Frustration among twelve commuting Pauli strings on six qubits

Each site has a spin ½ with Pauli matrices X, Y, Z, and a string is a product of these. Using the relations among its commuting terms, find the lowest eigenvalue E₀ of
  (a) H = −X₁Z₃Z₆ + 2Z₂Z₃X₅ − X₂Z₄Z₅ − X₃Z₅X₆ + 2X₄X₅Z₆ − 2Y₁Y₂Y₅Y₆ − Z₁X₂Z₅X₆ + 2X₁Z₂X₅Z₆ − X₁Z₃X₄X₅ − 2Z₁Y₄X₅Y₆ + Z₂Y₃Y₅X₆ − X₃X₄Y₅Y₆
  (b) H = 5X₁Z₂Z₄ + 4X₁X₃X₆ − 5Z₁Y₄Z₆ − 4Z₂X₃Z₅ − 4X₂Y₄X₅ + 3Z₃X₅Z₆ + 2Z₄Z₅X₆ − 4X₁Y₂X₄X₅ + 4X₁Z₂Z₅X₆ − 2Z₁X₂X₅Z₆ + 3Z₂Y₃Y₅Z₆ − 3Z₃Z₄Y₅Y₆
  (c) H = Z₁Z₂X₃ + X₁Z₃X₆ − Z₁Z₄Z₆ + Y₂Z₃X₅ − Z₂Z₄Z₅ + X₃Z₅Z₆ − X₄X₅X₆ + Y₁Z₂Y₃X₆ − X₁Y₂X₅X₆ − Y₁Z₃Z₄Y₆ − X₂Z₃Z₄Y₅ − Z₂X₃Z₄Z₆
  (d) H = Z₁Z₂Z₃ + 3X₁X₂Z₄ − 3X₁Y₃Z₆ + 3Z₁Y₄X₆ − 2X₂Y₃X₅ − 3Z₃Z₅X₆ − 2Z₄X₅Z₆ − 2Y₁Y₂Z₃Z₄ + Y₁X₂X₄X₆ − 3X₁X₂X₅Z₆ + X₁Y₃Z₄X₅ − Z₁X₄X₅Y₆

(a) Give each string the sign that H favours: g₁ = X₁Z₃Z₆, g₂ = −Z₂Z₃X₅, g₃ = X₂Z₄Z₅, g₄ = X₃Z₅X₆, g₅ = −X₄X₅Z₆, g₆ = Y₁Y₂Y₅Y₆, g₇ = Z₁X₂Z₅X₆, g₈ = −X₁Z₂X₅Z₆, g₉ = X₁Z₃X₄X₅, g₁₀ = Z₁Y₄X₅Y₆, g₁₁ = −Z₂Y₃Y₅X₆, g₁₂ = X₃X₄Y₅Y₆. With the projectors uₖ = (1 − gₖ)/2,
  H = −17 + 2u₁ + 4u₂ + 2u₃ + 2u₄ + 4u₅ + 4u₆ + 2u₇ + 4u₈ + 2u₉ + 4u₁₀ + 2u₁₁ + 2u₁₂.

Where a product is −1, at least one factor is −1. Among the frustrated products are
  g₁g₅g₉ = (−X₁Z₃X₄X₅)(X₁Z₃X₄X₅) = −1, so u₁ + u₅ + u₉ ≥ 1
  g₄g₅g₁₂ = (−X₃X₄Y₅Y₆)(X₃X₄Y₅Y₆) = −1, so u₄ + u₅ + u₁₂ ≥ 1
  g₆g₇g₈ = (X₁Z₂X₅Z₆)(−X₁Z₂X₅Z₆) = −1, so u₆ + u₇ + u₈ ≥ 1
With weights 2, 2 and 2 they add up to 2u₁ + 2u₄ + 4u₅ + 2u₆ + 2u₇ + 2u₈ + 2u₉ + 2u₁₂ ≥ 6. No coefficient exceeds H's, so E₀ ≥ −17 + 6 = −11.

The strings g₁, g₂, g₃, g₄, g₅ and g₆ are independent, so some state has g₁ = g₂ = g₃ = g₄ = g₅ = g₆ = 1. In it
  g₇ = −g₁g₂g₆ = −1
  g₈ = g₁g₂ = 1
  g₉ = −g₁g₅ = −1
  g₁₀ = g₁g₂g₃g₅g₆ = 1
  g₁₁ = g₂g₄ = 1
  g₁₂ = −g₄g₅ = −1
It pays for g₇, g₉ and g₁₂, and has energy −17 + 2 + 2 + 2 = −11. The bounds meet, so E₀ = −11.

(b) Let g₁ = −X₁Z₂Z₄, g₂ = −X₁X₃X₆, g₃ = Z₁Y₄Z₆, g₄ = Z₂X₃Z₅, g₅ = X₂Y₄X₅, g₆ = −Z₃X₅Z₆, g₇ = −Z₄Z₅X₆, g₈ = X₁Y₂X₄X₅, g₉ = −X₁Z₂Z₅X₆, g₁₀ = Z₁X₂X₅Z₆, g₁₁ = −Z₂Y₃Y₅Z₆, g₁₂ = Z₃Z₄Y₅Y₆. Then
  H = −43 + 10u₁ + 8u₂ + 10u₃ + 8u₄ + 8u₅ + 6u₆ + 4u₇ + 8u₈ + 8u₉ + 4u₁₀ + 6u₁₁ + 6u₁₂.

Among the frustrated products are
  g₁g₅g₈ = (−X₁Y₂X₄X₅)(X₁Y₂X₄X₅) = −1, so u₁ + u₅ + u₈ ≥ 1
  g₁g₇g₉ = (X₁Z₂Z₅X₆)(−X₁Z₂Z₅X₆) = −1, so u₁ + u₇ + u₉ ≥ 1
With weights 6 and 4 they add up to 10u₁ + 6u₅ + 4u₇ + 6u₈ + 4u₉ ≥ 10, so E₀ ≥ −43 + 10 = −33.

The strings g₁, g₂, g₃, g₄, g₅ and g₆ are independent, so some state has g₁ = −1, g₂ = g₃ = g₄ = g₅ = g₆ = 1. In it
  g₇ = −g₁g₂g₄ = 1
  g₈ = −g₁g₅ = 1
  g₉ = g₂g₄ = 1
  g₁₀ = g₃g₅ = 1
  g₁₁ = g₄g₆ = 1
  g₁₂ = −g₁g₂g₄g₆ = 1
It pays for g₁, and has energy −43 + 10 = −33. The bounds meet, so E₀ = −33.

(c) Let g₁ = −Z₁Z₂X₃, g₂ = −X₁Z₃X₆, g₃ = Z₁Z₄Z₆, g₄ = −Y₂Z₃X₅, g₅ = Z₂Z₄Z₅, g₆ = −X₃Z₅Z₆, g₇ = X₄X₅X₆, g₈ = −Y₁Z₂Y₃X₆, g₉ = X₁Y₂X₅X₆, g₁₀ = Y₁Z₃Z₄Y₆, g₁₁ = X₂Z₃Z₄Y₅, g₁₂ = Z₂X₃Z₄Z₆. Then
  H = −12 + 2u₁ + 2u₂ + 2u₃ + 2u₄ + 2u₅ + 2u₆ + 2u₇ + 2u₈ + 2u₉ + 2u₁₀ + 2u₁₁ + 2u₁₂.

Among the frustrated products are
  g₁g₂g₈ = (Y₁Z₂Y₃X₆)(−Y₁Z₂Y₃X₆) = −1, so u₁ + u₂ + u₈ ≥ 1
  g₅g₆g₁₂ = (−Z₂X₃Z₄Z₆)(Z₂X₃Z₄Z₆) = −1, so u₅ + u₆ + u₁₂ ≥ 1
With weights 2 and 2 they add up to 2u₁ + 2u₂ + 2u₅ + 2u₆ + 2u₈ + 2u₁₂ ≥ 4, so E₀ ≥ −12 + 4 = −8.

The strings g₁, g₂, g₃, g₄, g₅ and g₇ are independent, so some state has g₁ = g₅ = −1, g₂ = g₃ = g₄ = g₇ = 1. In it
  g₆ = g₁g₃g₅ = 1
  g₈ = −g₁g₂ = 1
  g₉ = g₂g₄ = 1
  g₁₀ = g₂g₃ = 1
  g₁₁ = −g₄g₅ = 1
  g₁₂ = −g₁g₃ = 1
It pays for g₁ and g₅, and has energy −12 + 2 + 2 = −8. The bounds meet, so E₀ = −8.

(d) Let g₁ = −Z₁Z₂Z₃, g₂ = −X₁X₂Z₄, g₃ = X₁Y₃Z₆, g₄ = −Z₁Y₄X₆, g₅ = X₂Y₃X₅, g₆ = Z₃Z₅X₆, g₇ = Z₄X₅Z₆, g₈ = Y₁Y₂Z₃Z₄, g₉ = −Y₁X₂X₄X₆, g₁₀ = X₁X₂X₅Z₆, g₁₁ = −X₁Y₃Z₄X₅, g₁₂ = Z₁X₄X₅Y₆. Then
  H = −25 + 2u₁ + 6u₂ + 6u₃ + 6u₄ + 4u₅ + 6u₆ + 4u₇ + 4u₈ + 2u₉ + 6u₁₀ + 2u₁₁ + 2u₁₂.

Among the frustrated products are
  g₁g₂g₈ = (−Y₁Y₂Z₃Z₄)(Y₁Y₂Z₃Z₄) = −1, so u₁ + u₂ + u₈ ≥ 1
  g₂g₇g₁₀ = (−X₁X₂X₅Z₆)(X₁X₂X₅Z₆) = −1, so u₂ + u₇ + u₁₀ ≥ 1
  g₃g₇g₁₁ = (X₁Y₃Z₄X₅)(−X₁Y₃Z₄X₅) = −1, so u₃ + u₇ + u₁₁ ≥ 1
With weights 2, 2 and 2 they add up to 2u₁ + 4u₂ + 2u₃ + 4u₇ + 2u₈ + 2u₁₀ + 2u₁₁ ≥ 6, so E₀ ≥ −25 + 6 = −19.

The strings g₁, g₂, g₃, g₄, g₅ and g₆ are independent, so some state has g₁ = −1, g₂ = g₃ = g₄ = g₅ = g₆ = 1. In it
  g₇ = −g₂g₃g₅ = −1
  g₈ = −g₁g₂ = 1
  g₉ = g₂g₄ = 1
  g₁₀ = g₃g₅ = 1
  g₁₁ = g₂g₅ = 1
  g₁₂ = g₂g₃g₄g₅ = 1
It pays for g₁ and g₇, and has energy −25 + 2 + 4 = −19. The bounds meet, so E₀ = −19.